Barta bounds for the 5fφ level of LiH³⁺ at R = 6

An electron in ℝ³ has H = −½Δ − 3/r_A − 1/r_B in atomic units, with A and B fixed 6 apart. With ξ = (r_A+r_B)/6 and η = (r_B−r_A)/6, 5fφ is ρ³e^(3iφ)f(ξ)g(η), in cylindrical ρ and φ, where f has one node and g has no node. We enclose its energy E without any integral.

Bounds are rounded outwards (lower ones down, upper ones up). Gaps come from the printed bounds.

For E = −(1/18)p², 2r_Ar_B(H−E) acts on fg as the sum of
X = −(ξ²−1)∂² − 8ξ∂ + p²(ξ²−1) − 24ξ and Y = −(1−η²)∂² + 8η∂ + p²(1−η²) − 12η.
X's second eigenvalue α and Y's lowest β grow with p and cancel at 5fφ, so α + β ≥ 0 at some p proves E ≥ −(1/18)p². Barta's inequality, applied between the nodes, keeps them within the ranges of Xf/f and Yg/g for trial functions with the right numbers of nodes. These ratios have poles unless Xf and Yg vanish at the nodes.

From below, take p = 2.24, t = (ξ−1)/(ξ+1) in [0,1), and f = (ξ+1)^(1.36) e^(−2.24ξ)h(t). Then Xf/f has the term (4.48×5.36 − 24)ξ ≥ 0.0128, and the rest is −11.5328 − 5.9296t − [t(1−t)²h″ + (4 − 8.24t − 4.72t²)h′]/h. Put h = (t−0.398)exp(∫v dt) with v = ℓ + (t−0.398)(−0.02), where ℓ ≈ 0.0942 has the least degree that makes Xf vanish at 0.398. That makes the rest
−1.8914 + 0.0641t + 0.0341t² − 0.0534t³ + 0.0049t⁴ − 0.0004t⁵,
whose turning and end values are −1.8914 at t = 0, −1.8419 at 0.95 and −1.8421 at 1. Adding the ξ term's 0.0128, α ≥ −1.879.
Put g = exp(∫v dη) with v = 1.54 + 0.31η. Then Yg/g = 5.0176 − 12η − 5.0176η² − (1−η²)(2.6816 + 0.9548η + 0.0961η²) + 8η(1.54 + 0.31η)
= 2.336 − 0.6348η + 0.0479η² + 0.9548η³ + 0.0961η⁴,
whose turning and end values are 2.1600 at η = −1, 2.5521 at −0.51, 2.1509 at 0.44 and 2.8000 at 1. So β ≥ 2.150, α + β ≥ 0.271, and E ≥ −(1/18)(2.24)² ≥ −0.2788. Here and below, coefficients are shown rounded, but each step and value uses the exact ones.

From above, take p = 2.222, and f = (ξ+1)^(1.4) e^(−2.222ξ)h(t). Then Xf/f has the term (4.444×5.4 − 24)ξ ≤ −0.0024, and the rest is −11.8216 − 6.16t − [t(1−t)²h″ + (4 − 8.088t − 4.8t²)h′]/h. Put h = (t−0.402)exp(∫v dt) with v = ℓ + (t−0.402)(−0.02), where ℓ ≈ 0.0942 has the least degree that makes Xf vanish at 0.402. That makes the rest
−2.2802 − 0.1028t + 0.0455t² − 0.0550t³ + 0.0049t⁴ − 0.0004t⁵,
which runs from −2.2802 at t = 0 to −2.3880 at 1. Adding the ξ term's −0.0024, α ≤ −2.282.
Put g = exp(∫v dη) with v = 1.61 + 0.17η. Then Yg/g = 4.9373 − 12η − 4.9373η² − (1−η²)(2.7621 + 0.5474η + 0.0289η²) + 8η(1.61 + 0.17η)
= 2.1752 + 0.3326η − 0.8441η² + 0.5474η³ + 0.0289η⁴,
whose turning and end values are 0.4800 at η = −1, 2.2144 at 0.27, 2.1891 at 0.71 and 2.2400 at 1. So β ≤ 2.240, α + β ≤ −0.042, and E ≤ −(1/18)(2.222)² ≤ −0.2742.

At p = 2.24, α's floor −1.879 becomes −5.77 with the node 0.398 at 0.388, −3.82 with the node 0.398 at 0.408 and −1.865 without the coefficient −0.02. At p = 2.24, β's floor 2.150 becomes −9.52 without the coefficient 1.54 and −0.32 without the coefficient 0.31. A floor can rise here because the certificate's numbers were rounded. Without (ξ+1)^(1.36), Xf/f would fall like −6.08ξ and give no bound.

Tuning p, the nodes and the polynomials in the two exponents, of the listed degrees in t and η, gives these bounds on E. It starts from a fit to the finite-difference results below. The slack is how far the floors lie under α and β at the true p.
degrees | lower | upper | gap/(−E) | slack under α, β | time
1, 0 | −0.450 | −0.199 | 91% | 0.009, 14 | 80 ms
1, 1 | −0.297 | −0.273 | 8.7% | 0.009, 2 | 90 ms
2, 2 | −0.2762 | −0.2751 | 0.40% | 0.0007, 0.09 | 90 ms
2, 3 | −0.27552 | −0.27539 | 0.047% | 0.0007, 0.01 | 80 ms
3, 4 | −0.2754184 | −0.2754144 | 0.0015% | 3×10⁻⁶, 0.0002 | 0.1 s
4, 6 | −0.27541664 | −0.27541649 | 5.4×10⁻⁵% | <10⁻⁶, 6×10⁻⁶ | 0.2 s

Finite differences, uncertified, give E ≈ −0.275417 and α = −β ≈ −2.198, with f vanishing at t ≈ 0.401. At degree 2, the best Yg/g touches its floor at −1.00 (weight 0.07) and 0.42 (weight 0.93), the weights being the Lagrange multipliers of the search for the highest floor. As a distribution these have ⟨η⟩ = 0.32 and ⟨η²⟩ = 0.23, against the true 0.33 and 0.20.